Size consistency of a 2-RDM bound: one Zn–C σ bond and one unpaired electron of ZnC⁺ at 3.95 Å, far from 4 electrons in 4 orbitals of the molecule C=C(Cl)N=C=O

A. ZnC⁺, with its nuclei 3.95 Å apart along z. We keep 3 electrons in 3 localized ROHF/def2-SVP orbitals of the doublet, and freeze the other 32. Filled in the mean field: 1 = σ(Zn–C). Half filled: 2 = p(C). Empty: 3 = σ*(Zn–C).

B. The molecule C₃H₂ClNO (SMILES C=C(Cl)N=C=O, with its heavy atoms numbered from the left). Bond lengths in Å: C1–C2 1.32; N–C5 1.20; C5–O 1.15. We keep 4 electrons in 4 localized RHF/6-31G* orbitals, and freeze the other 48. Filled in the mean field: 4 = π(N–C5), 5 = π(C1–C2). Empty: 6 = π*(C1–C2), 7 = π*(N–C5–O).

H = Σ h_pq E_pq + ½ Σ (pq|rs)(E_pq E_rs − δ_qr E_ps), where E_pq = a_p†a_q + b_p†b_q, and a and b annihilate up and down electrons. Our bounds are for this finite model, defined by these rounded integrals, with h_pq = h_qp, (pq|rs) = (qp|rs) = (rs|pq) and all others zero. All energies are in millihartree.
h11 = −944, h22 = −1185, h33 = −1121, h44 = −1621, h55 = −1398, h66 = −1077, h77 = −897, h13 = 124, h45 = −95, h46 = −17, h47 = −161, h56 = 110, h57 = −4, h67 = 12
(11|11) = 272, (11|22) = 212, (11|33) = 240, (22|22) = 640, (22|33) = 485, (33|33) = 465, (44|44) = 566, (44|55) = 255, (44|66) = 274, (44|77) = 455, (55|55) = 462, (55|66) = 462, (55|77) = 200, (66|66) = 487, (66|77) = 210, (77|77) = 523
(12|12) = 5, (13|13) = 93, (23|23) = 26, (45|45) = 8, (46|46) = 22, (47|47) = 106, (56|56) = 133, (57|57) = 9, (67|67) = 9
(11|13) = 26, (22|13) = −156, (33|13) = −127, (44|45) = 5, (44|46) = 63, (44|47) = 81, (44|56) = −53, (44|57) = 24, (44|67) = 38, (55|45) = 14, (55|46) = −35, (55|47) = 40, (55|56) = −9, (55|57) = −30, (55|67) = −1, (66|45) = 15, (66|46) = −34, (66|47) = 48, (66|56) = −12, (66|57) = −30, (66|67) = 1, (77|45) = −10, (77|46) = 47, (77|47) = −35, (77|56) = −34, (77|57) = 37, (77|67) = 15
(12|23) = −12, (45|46) = −4, (45|47) = 14, (45|56) = −23, (45|57) = −1, (45|67) = 4, (46|47) = 15, (46|56) = −1, (46|57) = 8, (46|67) = 9, (47|56) = −9, (47|57) = −11, (47|67) = 20, (56|57) = −8, (56|67) = −20, (57|67) = 2

A and B are so far apart that they don't interact, but we treat them as one system, so N = 7. Does the error of a lower bound add over the two, and how cheaply can we bound the energy E of the lowest doublet to within 0.2, using no density matrix that covers a whole molecule? The variational 2-RDM (two-electron reduced density matrix) lower bound, or bootstrap, is a semidefinite program. Its unknowns are the one- and two-body moments (expectation values), and it minimizes ⟨H⟩ under conditions that the true state meets. The moments that it finds, the minimizer, need not be those of any state. They can be taken real, and averaged over spin rotations, the changes of orbitals' signs that leave H unchanged and a common phase of A's orbitals. For an open shell, averaging over rotations makes the program smaller but the bound weaker. We start with the sum rules ⟨N⟩ = 7, ⟨E_pq N⟩ = 7⟨E_pq⟩ and ⟨S²⟩ = ¾, and with ⟨O†O⟩ ≥ 0 for every O that removes two electrons (the P condition), adds two (Q) or moves one (G). At each step we try further conditions, going on to larger ones, up to a limit, if none gains much. We shortlist them by their results, and from that list keep the cheapest that meets the target, or else the cheapest that gains at least half as much as the best.

For orbital 1, say, n1 = E11, m1 = 2 − n1, q1 = n1 − 1, S1 is its spin, and z1, s1 and d1 project on zero, single and double occupation. A configuration lists the number of electrons in each orbital. The upper bound comes from a trial state, here the lowest doublet eigenvector, at −6487.643. Its main configurations, with their weights rounded down, are 2102200 44.2%, 1112200 36.8%, 0122200 14.2%, 2102020 1.5%, 1112020 1.2%, 0122020 0.49%. Numbers are computed in floating point unless they are called proved. Proved bounds are rounded outwards. Unproved energies and gains can be off by 1 in their last digit, as we round them so that they add up. Working uses the printed numbers, an expectation value given without working uses the unrounded moments, and a 0 may be a small number rounded.

The best way to share the electrons is A with 3 electrons and spin ½, at −2444.285, and B with 4 electrons and spin 0, at −4043.358. On each alone, P, Q and G leave gaps of 1.040 and 1.150, which add up to 2.190. H has no terms that link A and B, so equally good minimizers can differ in the moments that do, and a difference or violation there may cost no energy.

Step 1. P, Q and G give −6494.434, which leaves a gap of 6.791. We show a few of the moments, rounded, in units of 10⁻⁴. We mostly pick ones that differ a lot from the trial state's, or that a test below depends on.
moment | meaning | trial state | minimizer
d6 | π*(C1–C2) of B doubly occupied | 341 | 354
s1 | σ(Zn–C) of A singly occupied | 3865 | 1618
q1q2 | excess electrons in σ(Zn–C) of A times excess electrons in p(C) of A | 0 | 694
S1·S2 | spin correlation of σ(Zn–C) of A and p(C) of A | −2643 | −1516
S1·S3 | spin correlation of σ(Zn–C) of A and σ*(Zn–C) of A | −961 | −1153
E54 | an electron from π(N–C5) of B to π(C1–C2) of B | 89 | 234
E31² | a pair from σ(Zn–C) of A to σ*(Zn–C) of A | −5267 | −6547
Against the trial state, the minimizer changes the terms of H that move no electrons by −3.34. Among the others, it saves most on moving a pair from σ(Zn–C) of A to σ*(Zn–C) of A (−11.90).

From the trial state to the minimizer, A's mean number of electrons goes 3.0000 → 3.0343, its variance 0.0000 → 0.0191 and its squared spin 0.7500 → 0.6424. A's energy changes by −16.109, and B's by +9.318.

At each step we separately build a bound on each molecule's own energy, and may reserve a numbered test for one of them, even if other kinds of test promise more. To find the other numbered tests, we scan thousands of simple inequalities at the minimizer, and pick a few that it breaks, favouring short ones with a large estimated gain.

(1) An odd number of electrons in σ(Zn–C) of A leaves a net spin. With Y = q1 − 2 q2 and T = S1 + 2 S6, Y + 2Tz is odd, so its square is at least 1, and averaging over rotations gives 3Y² + 4T² ≥ 3.
⟨Y²⟩ = ⟨5 − s1 − 4 s2 − 4 q1q2⟩ = 50000 − 1618 − 4(9909) − 4(694) = 5970
⟨T²⟩ = ⟨¾ s1 + 3 s6 + 4 S1·S6⟩ = ¾(1618) + 3(22) + 4(−13) = 1227.5
⟨3Y² + 4T² − 3⟩ = 3(5970) + 4(1227.5) − 30000 = −7180, which is impossible. The trial state gives 346.

(2) W = 3 S1·S3 + 2 S1·S2 vanishes unless σ(Zn–C) of A has an unpaired electron. If only orbital 3 has one too, W ≥ −9/4, and if only 2 has, W ≥ −3/2. If both have, W is 5/4 in the quartet and −5/4 ± ½√7 in the doublets. So, rounding down, W ≥ −(21/8) s1.
⟨(21/8) s1 + 3 S1·S3 + 2 S1·S2⟩ = (21/8)(1618) + 3(−1153) + 2(−1516) ≈ −2244, which is impossible. The trial state gives 1978. Mixing in 2244/4222 ≈ 53% of the trial state would repair it, so alone it can close at most that much of the gap.

Erdahl's T1 condition is ⟨O†O + OO†⟩ ≥ 0 for any sum O of products of three annihilators. The three-body terms cancel. T2 is like T1, but for products of a creator followed by two annihilators. Braces limit O to some orbitals. Three sets in braces give the orbitals for each of O's three factors. Doublet or quartet limits O to that spin. We can ask that a few orbitals have a positive reduced density matrix, with only the electron numbers and spins that the other orbitals can complete. Its higher moments are new unknowns, shared with any other condition on those orbitals. A triangle inequality says that the probabilities of an occupation pattern on three spin orbitals and of its opposite have a nonnegative sum.
A condition's cost is its number of Lagrange multipliers: one for an equation or inequality, and r(r + 1)/2 for each spin block with r rows, which makes 3724 for P, Q and G. Its least eigenvalue is that of its matrix at the current minimizer, in the moments' units, with a row for each distinct product of operators. Its gain is the rise in the bound when we add it and solve again. A density matrix has a row for each allowed state. Higher moments are chosen to make the least eigenvalue as large as possible, even where kept conditions share them.
We usually include T1 or T2 on one whole molecule, drawn at random. To search for good orbitals for another condition, we estimate the gains of many choices, solve with up to three of the most promising, and list the best. Other candidates may just take the orbitals of a numbered test. In all we solve with 13 conditions, and list 10.
condition | cost | least eigenvalue | gain
(2) alone | 1 | – | 0.545
doublet T1 on {1,3}{2,3}{2,3} | 21 | −332 | 3.131
density matrix of {1,2,6} | 105 | −24 | 0.880
quartet T2 on {1,2}†{1,3,5,6}{2,3,5,6} | 210 | −513 | 0.703
density matrices of {1,2,6} and {1,2,7} | 210 | −24 | 0.888
(2) for every choice of orbitals | 210 | – | 0.626
(1) for every choice of orbitals | 210 | – | 0.697
quartet T2 on {1,2,3,5} | 300 | −515 | 0.733
all triangle inequalities | 728 | −301 | 3.863
T2 on {4,5,6,7} | 2380 | −60 | 2.284
We keep doublet T1 on {1,3}{2,3}{2,3}, and the gap falls to 3.660.

Step 2.
moment | meaning | trial state | minimizer
q1 | excess electrons in σ(Zn–C) of A | 3145 | 4426
s1 | σ(Zn–C) of A singly occupied | 3865 | 2547
S1·S2 | spin correlation of σ(Zn–C) of A and p(C) of A | −2643 | −2370
S3·S5 | spin correlation of σ*(Zn–C) of A and π(C1–C2) of B | 0 | 206
E31² | a pair from σ(Zn–C) of A to σ*(Zn–C) of A | −5267 | −5483

A's mean number of electrons goes 3.0000 → 3.0216, its variance 0.0000 → 0.0163 and its squared spin 0.7500 → 0.6054. A's energy changes by −9.255, and B's by +5.595.

(3) The spin of p(C) of A can couple to σ(Zn–C) of A only while that holds one electron, and S1·S2 is −¾ in a singlet and ¼ in a triplet. So S1·S2 ≥ −¾ s1.
⟨¾ s1 + S1·S2⟩ = ¾(2547) + (−2370) ≈ −460, which is impossible. The trial state gives 256.

(4) While π(C1–C2) of B holds one electron, the other orbitals have spin 0 or 1, to make ½ in all. Then S5·S = ½(S² + S5² − (S − S5)²) is ¾ or −¼. So S5·S ≤ ¾ s5.
⟨S5·S⟩ = ⟨¾ s5 + S1·S5 + S2·S5 + S3·S5 + S4·S5 + S5·S6 + S5·S7⟩ = ¾(207) + 70 + 173 + 206 + (−10) + 1 + (−20) ≈ 575
⟨¾ s5 − S5·S⟩ = ¾(207) − 575 ≈ −420, which is impossible. The trial state gives 15.3.

We solve with 12 conditions, and list 8.
condition | cost | least eigenvalue | gain
(4) alone | 1 | – | 0.120
density matrix of {1,2} | 15 | −77 | 0.274
(3) for every choice of orbitals | 42 | – | 0.274
doublet T1 on {5}{6,7}{1,4,5} | 55 | −178 | 1.057
density matrix of {5,6,7} | 105 | −4.6 | 1.107
quartet T2 on {1,7}†{1,3,5,6}{2,3,5,6} | 210 | −408 | 0.866
density matrices of {1,2,5}, {1,2,7} and {5,6,7} | 315 | −26 | 1.371
T2 on {1,2,3} | 423 | −458 | 0.461
We keep doublet T1 on {5}{6,7}{1,4,5}, and the gap falls to 2.603.

Step 3.
moment | meaning | trial state | minimizer
d7 | π*(N–C5–O) of B doubly occupied | 98 | 107
q1 | excess electrons in σ(Zn–C) of A | 3145 | 4220
s1 | σ(Zn–C) of A singly occupied | 3865 | 2738
S3·S5 | spin correlation of σ*(Zn–C) of A and π(C1–C2) of B | 0 | 201
E31² | a pair from σ(Zn–C) of A to σ*(Zn–C) of A | −5267 | −5481

A's mean number of electrons goes 3.0000 → 3.0174, its variance 0.0000 → 0.0132 and its squared spin 0.7500 → 0.6280. A's energy changes by −7.70289, and B's by +5.09942.

(5) Let T = S1 + S2 + S7, the spin of σ(Zn–C) of A, p(C) of A and π*(N–C5–O) of B, and X = s2 − s1 − s7. If just 2 is singly occupied, X = 1 and a spin is left over, so T² ≥ ¾. Otherwise X ≤ 0. So T² ≥ ¾X.
⟨T² − ¾X⟩ = ⟨(3/2) s1 + (3/2) s7 + 2 S1·S2 + 2 S1·S7 + 2 S2·S7⟩ = (3/2)(2738) + (3/2)(40) + 2(−2367) + 2(−5) + 2(57) = −463, which is impossible. The trial state gives 566. So alone it can close at most 463/1029 ≈ 45% of the gap.

(6) Let T = S4 + S5, the spin of π(N–C5) of B and π(C1–C2) of B, and R = S − T. They must couple to spin ½, so T·S = ½(S² + T² − R²) is 0 if T² = 0, and otherwise has these ranges: T² = ¾, −¼ to ¾; T² = 2, −½ to 1. So T² − T·S ≥ 0.
⟨T·R⟩ = ⟨S1·S4 + S2·S4 + S3·S4 + S4·S6 + S4·S7 + S1·S5 + S2·S5 + S3·S5 + S5·S6 + S5·S7⟩ = 4 + 66 + 23 + (−21) + (−7) + (−3) + 151 + 201 + (−3) + (−6) = 405
With T·S = T² + T·R, ⟨T² − T·S⟩ = ⟨−T·R⟩ = −405, which is impossible. The trial state gives 24.3.

We solve with 16 conditions, and list 10.
condition | cost | least eigenvalue | gain
(5) alone | 1 | – | 0.107
(6) alone | 1 | – | 0.109
(6) for every choice of orbitals | 21 | – | 0.211
T1 on {1,2,3} | 37 | −187 | 0.327
(5) for every choice of orbitals | 105 | – | 0.121
doublet T1 on {6,7}{1,6,7}{4,5,7} | 231 | −98 | 0.949
quartet T2 on {4,5,6,7} | 300 | −38 | 0.902
density matrices of {1,2,5}, {2,3,5} and {3,4,7} | 315 | −21 | 0.418
T2 on {1,3}†{1,4}{2,6,7} | 378 | −342 | 0.708
quartet T2 on {1,3,6}†{2,3,4}{1,2,4,6,7} | 666 | −377 | 0.563
We keep doublet T1 on {6,7}{1,6,7}{4,5,7}, and the gap falls to 1.654.

Step 4.
moment | meaning | trial state | minimizer
z5 | π(C1–C2) of B empty | 352 | 356
S2·S5 | spin correlation of p(C) of A and π(C1–C2) of B | 0 | 193
S3·S5 | spin correlation of σ*(Zn–C) of A and π(C1–C2) of B | 0 | 167
E54 | an electron from π(N–C5) of B to π(C1–C2) of B | 89 | 129
E31² | a pair from σ(Zn–C) of A to σ*(Zn–C) of A | −5267 | −5522
Against the trial state, the minimizer changes the terms of H that move no electrons by +4.03. Among the others, it saves most on moving a pair from σ(Zn–C) of A to σ*(Zn–C) of A (−2.37).

A's mean number of electrons goes 3.0000 → 3.0087, its variance 0.0000 → 0.0057 and its squared spin 0.7500 → 0.6460. A's energy changes by −3.934, and B's by +2.280.

(7) The spin of p(C) of A can couple to π(C1–C2) of B only while that holds one electron. So S2·S5 ≤ ¼ s5.
⟨¼ s5 − S2·S5⟩ = ¼(90) − 193 = −170.5, which is impossible. The trial state gives 5.1.

We solve with 12 conditions, and list 7.
condition | cost | least eigenvalue | gain
(7) alone | 1 | – | 0.041
(7) for every choice of orbitals | 42 | – | 0.180
quartet T2 on {1,2,3}†{1,3,6}{2,3,6} | 171 | −292 | 0.233
doublet T1 on {5,7}{4,5,6}{4,6,7} | 171 | −29 | 0.737
T2 on {1,2,3}†{1,2}{2,3} | 276 | −292 | 0.338
quartet T2 on {4,5,6,7} | 300 | −29 | 0.660
T2 on {1,2,3} | 423 | −292 | 0.338
We keep doublet T1 on {5,7}{4,5,6}{4,6,7}, and the gap falls to 0.917.

Step 5.
moment | meaning | trial state | minimizer
s1 | σ(Zn–C) of A singly occupied | 3865 | 3337
m4m5 | holes in π(N–C5) of B times holes in π(C1–C2) of B | 35 | 76
q1q3 | excess electrons in σ(Zn–C) of A times excess electrons in σ*(Zn–C) of A | −6135 | −6491
S2·S5 | spin correlation of p(C) of A and π(C1–C2) of B | 0 | 162
E31² | a pair from σ(Zn–C) of A to σ*(Zn–C) of A | −5267 | −5519

A's mean number of electrons goes 3.0000 → 3.0029, its variance 0.0000 → 0.0035 and its squared spin 0.7500 → 0.6741. A's energy changes by −2.031, and B's by +1.114.

(8) An odd number of electrons in molecule A leaves a net spin. With Y = q1 + q2 + q3 and T = S1 + S2 + S3 − 2 S5, Y + 2Tz is odd, so 3Y² + 4T² ≥ 3.
⟨Y²⟩ = ⟨3 − s1 − s2 − s3 + 2 q1q2 + 2 q1q3 + 2 q2q3⟩ = 30000 − 3337 − 9922 − 3509 + 2(−34) + 2(−6491) + 2(−73) = 36
⟨T²⟩ = ⟨¾ s1 + ¾ s2 + ¾ s3 + 3 s5 + 2 S1·S2 + 2 S1·S3 − 4 S1·S5 + 2 S2·S3 − 4 S2·S5 − 4 S3·S5⟩ = ¾(3337) + ¾(9922) + ¾(3509) + 3(48) + 2(−2455) + 2(−1094) − 4(−16) + 2(632) − 4(162) − 4(81) = 5978
⟨3Y² + 4T² − 3⟩ = 3(36) + 4(5978) − 30000 = −5980, which is impossible. The trial state gives 245.

(9) Let F be the part of H on molecule B.
Diagonalizing it for each number of electrons and spin that can occur there, and rounding down to eighths, shows that F is at least: (0, 0) 0, (1, ½) −1686.625, (2, 0) −2894.75, (2, 1) −2805.25, (3, ½) −3629.625, (3, 3/2) −3289.75, (4, 0) −4043.375, (4, 1) −3842, (4, 2) −3424, (5, ½) −3851, (5, 3/2) −3546.75, (6, 0) −3342.875, (6, 1) −3274.375, (7, ½) −2402.625, (8, 0) −1098.
With X = n4 + n5 + n6 + n7 − 4 and T = S4 + S5 + S6 + S7, it follows that F ≥ L = −4043.375 − 186 X + 194 X² + 45 T². This is a subsystem constraint.
As plain numbers, the minimizer has ⟨F⟩ = −4042.24, ⟨X⟩ = −0.0029, ⟨X²⟩ = 0.0035 and ⟨T²⟩ = 0.0021, so ⟨F − L⟩ = −4042.24 + 4043.375 + 186(−0.0029) − 194(0.0035) − 45(0.0021) ≈ −0.18, which is impossible. The trial state gives 0.02.

T2′ extends T2 by letting each of its two squares add its own single annihilators, on any of the same orbitals, to O.
We solve with 19 conditions, and list 11.
condition | cost | least eigenvalue | gain
(8) alone | 1 | – | 0.037
(9) alone | 1 | – | 0.030
density matrix of {5,6,7} | 105 | −0.57 | 0.106
T1 on {4,5,6,7} | 220 | −5.2 | 0.131
T2 on {1,2,3}†{1,2}{2,3} | 276 | −214 | 0.259
quartet T2 on {4,5,6,7} | 300 | −10 | 0.187
quartet T2 on {1,2,3,7} | 300 | −214 | 0.130
doublet T1 on {2,6}{1,2,3}{1,3,5} | 325 | −150 | 0.242
T2′ on {1,2,3} | 606 | −270 | 0.561
T1 on {1,2,3,4,7} | 875 | −122 | 0.359
T2 on {1,2,3,5}†{2,3}{1,2,4} | 1200 | −216 | 0.259
We keep T2′ on {1,2,3}, and the gap falls to 0.356.

Step 6. The unit is now 10⁻⁵.
moment | meaning | trial state | minimizer
m4n6 | holes in π(N–C5) of B times electrons in π*(C1–C2) of B | 404 | 629
m5n7 | holes in π(C1–C2) of B times electrons in π*(N–C5–O) of B | 706 | 923
S2·S4 | spin correlation of p(C) of A and π(N–C5) of B | 0 | −755
S2·S6 | spin correlation of p(C) of A and π*(C1–C2) of B | 0 | 660
E64E75 | electrons from π(N–C5) of B to π*(C1–C2) of B and from π(C1–C2) of B to π*(N–C5–O) of B | −6518 | −7358

A's mean number of electrons goes 3.0000 → 3.0033, its variance 0.0000 → 0.0048 and its squared spin 0.7500 → 0.7582. A's energy changes by −1.442, and B's by +1.086.

(10) An odd number of electrons in molecule B leaves a net spin. With Y = m4 + m5 − n6 − n7 − 1 and T = S4 + S5 + S6 + S7, Y + 2Tz is odd, so 3Y² + 4T² ≥ 3.
⟨Y²⟩ = ⟨1 − m4 − m5 + 3 n6 + 3 n7 + 2 z4 + 2 z5 + 2 d6 + 2 d7 + 2 m4m5 − 2 m4n6 − 2 m4n7 − 2 m5n6 − 2 m5n7 + 2 n6n7⟩ = 100000 − 2341 − 7478 + 3(7109) + 3(2381) + 2(970) + 2(3563) + 2(3421) + 2(1000) + 2(759) − 2(629) − 2(4114) − 2(14009) − 2(923) + 2(549) = 99825
⟨T²⟩ = ⟨¾ s4 + ¾ s5 + ¾ s6 + ¾ s7 + 2 S4·S5 + 2 S4·S6 + 2 S4·S7 + 2 S5·S6 + 2 S5·S7 + 2 S6·S7⟩ = ¾(400) + ¾(353) + ¾(268) + ¾(381) + 2(−91) + 2(−118) + 2(−75) + 2(0) + 2(−96) + 2(−122) = 47.5
⟨3Y² + 4T² − 3⟩ = 3(99825) + 4(47.5) − 300000 = −335, which is impossible. The trial state gives 0.

Three-positivity is ⟨O†O⟩ ≥ 0 for every O with terms of degree one and three, with the three-body moments as new unknowns.
We solve with 14 conditions, and list 7.
condition | cost | least eigenvalue | gain
(10) alone | 1 | – | 0.006
doublet T1 on {1,3}{1,3}{2,3} | 21 | −58 | 0.024
T1 on {4,5,6,7} | 220 | −36 | 0.110
density matrix of {1,4,6,7} | 943 | −5.1 | 0.141
three-positivity on {5,6,7} | 1094 | −46 | 0.113
quartet T2 on {1,4,5,6,7} | 1275 | −93 | 0.285
quartet T2 on {4,5,6,7}†{1,4,5,6,7}{2,4,5,6,7} | 1830 | −398 | 0.285
We keep quartet T2 on {1,4,5,6,7}, and the gap falls to 0.071.

In place of our additions, the density matrices of {1,2,3} and {4,5,6,7} would treat each molecule exactly, cost 1048 and leave 0.000. Since H conserves A's number of electrons, we could also fix it with further sum rules, and take the least of the bounds for all possible numbers. For those nearest the trial state's, P, Q and G alone then give −5782.789 for 2, −6490.006 for 3 and −6341.069 for 4.

Our six additions cost 2359, and meet the target. Leaving out each addition in turn would lose 0.060, 0.000, 0.000, 0.099, 0.654 and 0.285. So doublet T1 on {6,7}{1,6,7}{4,5,7}, the costliest that the target can spare, could now be dropped, which would save 231 and leave a gap of 0.071. For comparison, P, Q and G would leave 0.210 with all of T1 at a cost of 6958, or 0.010 with all of T2′ at a cost of 74781.

For the member of the multiplet with Sz = S, which S₊ annihilates, instead of the average over rotations, P, Q and G alone would cost 10675 and leave an energy gap of 2.600.

For the conditions that we kept, the Lagrange multipliers write H as a constant plus terms with nonnegative expectation values (a sum-of-squares certificate, too long to print). Rounding them and the trial state, checking in exact arithmetic and rounding the result outwards proves −6487.714 ≤ E ≤ −6487.642.
Evaluating the certificate in the trial state shows where the remaining gap is, rounded so as to add up: 0.019 in P, 0.002 in Q, 0.039 in G, 0.002 in doublet T1 on {5,7}{4,5,6}{4,6,7}, 0.007 in T2′ on {1,2,3} and 0.002 in quartet T2 on {1,4,5,6,7}. The other conditions have under 0.001 each.